Sums of squares for the gap of a spin-2 chain with a deformed double valence bond

On an infinite chain with the spin-2 states |2⟩, |1⟩, |0⟩, |−1⟩, |−2⟩, Ω has amplitudes ⋯A(s₁)A(s₂)⋯, where
A(2) = [[0,0,2], [0,0,0], [0,0,0]]
A(1) = [[0,2,0], [0,0,−2], [0,0,0]]
A(0) = [[1,0,0], [0,−2,0], [0,0,1]]
A(−1) = [[0,0,0], [−1,0,0], [0,1,0]]
A(−2) = [[0,0,0], [0,0,0], [1,0,0]]
In H = Σhᵢ, each h = P₁ + P₂ + 2P₃ + P₄ + 2P₅ + 2P₆ acts on 2 adjacent sites. The P's project on the spans of these orthogonal vectors (squared norms in brackets):
P₁: φ₁ = |2,2⟩ (1); φ₂ = |2,1⟩ (1); φ₃ = |1,2⟩ (1); φ₄ = |−1,−2⟩ (1); φ₅ = |−2,−1⟩ (1); φ₆ = |−2,−2⟩ (1)
P₂: φ₇ = |2,0⟩ − |0,2⟩ (2); φ₈ = |2,0⟩ + |1,1⟩ + |0,2⟩ (3)
P₃: φ₉ = |2,−1⟩ + |1,0⟩ + |0,1⟩ + |−1,2⟩ (4); φ₁₀ = 3|2,−1⟩ + |1,0⟩ − |0,1⟩ − 3|−1,2⟩ (20)
P₄: φ₁₁ = |2,−2⟩ + |1,−1⟩ − |−1,1⟩ − |−2,2⟩ (4); φ₁₂ = |2,−2⟩ + 2|1,−1⟩ + 2|0,0⟩ + 2|−1,1⟩ + |−2,2⟩ (14)
P₅: φ₁₃ = 2|1,−2⟩ + 2|0,−1⟩ − |−2,1⟩ (9); φ₁₄ = |1,−2⟩ − 8|0,−1⟩ − 18|−1,0⟩ − 14|−2,1⟩ (585)
P₆: φ₁₅ = |0,−2⟩ + |−1,−1⟩ (2); φ₁₆ = |0,−2⟩ − |−1,−1⟩ − 2|−2,0⟩ (6)
Bound the bulk gap Δ.

All bounds are rounded outwards (lower ones down, upper ones up). The percentage after “at least” comes from the printed bounds, and is rounded down.

The entries of A(s₁)A(s₂) give the 2-site states that occur in Ω:
(1,1): 2|2,−2⟩ − 2|1,−1⟩ + |0,0⟩
(1,2): 2|2,−1⟩ − 4|1,0⟩ + 2|0,1⟩
(1,3): 2|2,0⟩ − 4|1,1⟩ + 2|0,2⟩
(2,1): −2|1,−2⟩ + 2|0,−1⟩ − |−1,0⟩
(2,2): −2|1,−1⟩ + 4|0,0⟩ − 2|−1,1⟩
(2,3): −2|1,0⟩ + 4|0,1⟩ − 2|−1,2⟩
(3,1): |0,−2⟩ − |−1,−1⟩ + |−2,0⟩
(3,2): |0,−1⟩ − 2|−1,0⟩ + 2|−2,1⟩
(3,3): |0,0⟩ − 2|−1,1⟩ + 2|−2,2⟩
They span 9 of 25 dimensions. Products of length 2 span all 3×3 matrices and 3 sites have exactly 9 zero-energy states. So on any longer stretch those differ only by their end indices, and Ω is the infinite chain's only one.

The transfer map E(X) = ΣA(s)XA(s)ᵀ is [[1,4,4], [1,4,4], [1,1,1]] on X₁₁,X₂₂,X₃₃, [[−2,−4], [−1,−2]] on X₁₂,X₂₃ (likewise transposed) and 1 on X₁₃ (likewise transposed). From (x + 4)²x³(x − 1)²(x² − 6x − 3) = 0 its top eigenvalue is λ = 3 + 2√3, with left eigenvector L = diag(1, 2.732, 2.732) and right R = diag(1, 1, 0.3660). The next in modulus is −4, so the correlation length is 2.08.

Upper bound. Superpose, with phases zˣ = e^(ikx), the states in which site x has B in place of A, where B(2) = 4e₂₃, B(1) = 3e₂₂ − 3e₃₃, B(0) = e₂₁ − 3e₃₂, B(−1) = −e₃₁, B(−2) = 0 in matrix units eᵢⱼ. A term of H feels only the copies with B under it, and each φ with N ≠ 0 contributes (from unrounded λ, L and R, here and below):
φ | N = ⟨φ|BA + zAB⟩ | weight × tr(N†LNR)/‖φ‖²
φ₂ | −6ze₁₃ | 13.177
φ₃ | 8ze₁₃ | 23.426
φ₇ | −6ze₁₂ + (2+8z)e₂₃ | 52.000 + 16.000 cos k
φ₈ | −2ze₂₃ | 1.3333
φ₉ | (1+z)e₃₃ | 1.0000 + 1.0000 cos k
φ₁₀ | −4ze₁₁ + (4+12z)e₂₂ + (−3−9z)e₃₃ | 54.313 + 31.628 cos k
φ₁₁ | (1+2z)e₂₁ + (−1−3z)e₃₂ | 10.245 + 6.8301 cos k
φ₁₂ | 2e₃₂ | 0.78059
φ₁₃ | −2ze₃₁ | 2.4285
φ₁₄ | (−9−10z)e₃₁ | 1.6906 + 1.6813 cos k
The sum 160.39 + 57.139 cos k, over λ²tr(LR) = 197.73, is the energy per site: 0.5222 at k = π. Copies 0,1,2,3 sites apart overlap by 2.60, −1.56, 0.908, −0.562, and the Fourier sum of all overlaps is the squared norm per site, 10.48. So Δ ≤ 0.0499. The single mode Σₓe^(ikx)(Oₓ − ⟨O⟩)Ω with O = |0⟩⟨−1| and k = π gives 0.296. Optimizing B on 1, 2, 3 sites (36, 180, 900 parameters, 7 s) gives Δ ≤ 0.0475, 0.0407, 0.0396 at k = π.

Lower bounds. Let εₘ be the least nonzero level of m consecutive terms with open ends. Terms more than 1 apart commute, so their products are ≥ 0, and ‖h‖ ≤ 2. Squaring the block and adding its translates, as Knabe did, then gives Δ ≥ (mεₘ − 2)/(m − 1), which no length below makes positive. More flexibly, a semidefinite program makes Σᵢⱼhᵢhⱼ/(m − |i − j|) − γΣhᵢ/m + Y⊗1 − 1⊗Y ≥ 0 on the block, where Y acts on the excited states of m − 1 terms, within each class of strings that they connect. Over all translates Y cancels and only distant products are missing, so H² ≥ γH and Δ ≥ γ.
m | largest matrix | εₘ ≥ | unknowns in Y | γ | seconds
2 | 19 | 0.1407 | 21 | fails (≈ −1.0) | 0.06
3 | 85 | 0.0983 | 768 | fails (≈ −0.053) | 0.9
4 | 381 | 0.0756 | – | not run | 0.6

So Δ ≤ 0.0396, and none of these lower bounds is positive. The level ε₄ exceeds Δ by at least 90%. A ring of 6 sites has gap 0.0343 (uncertified).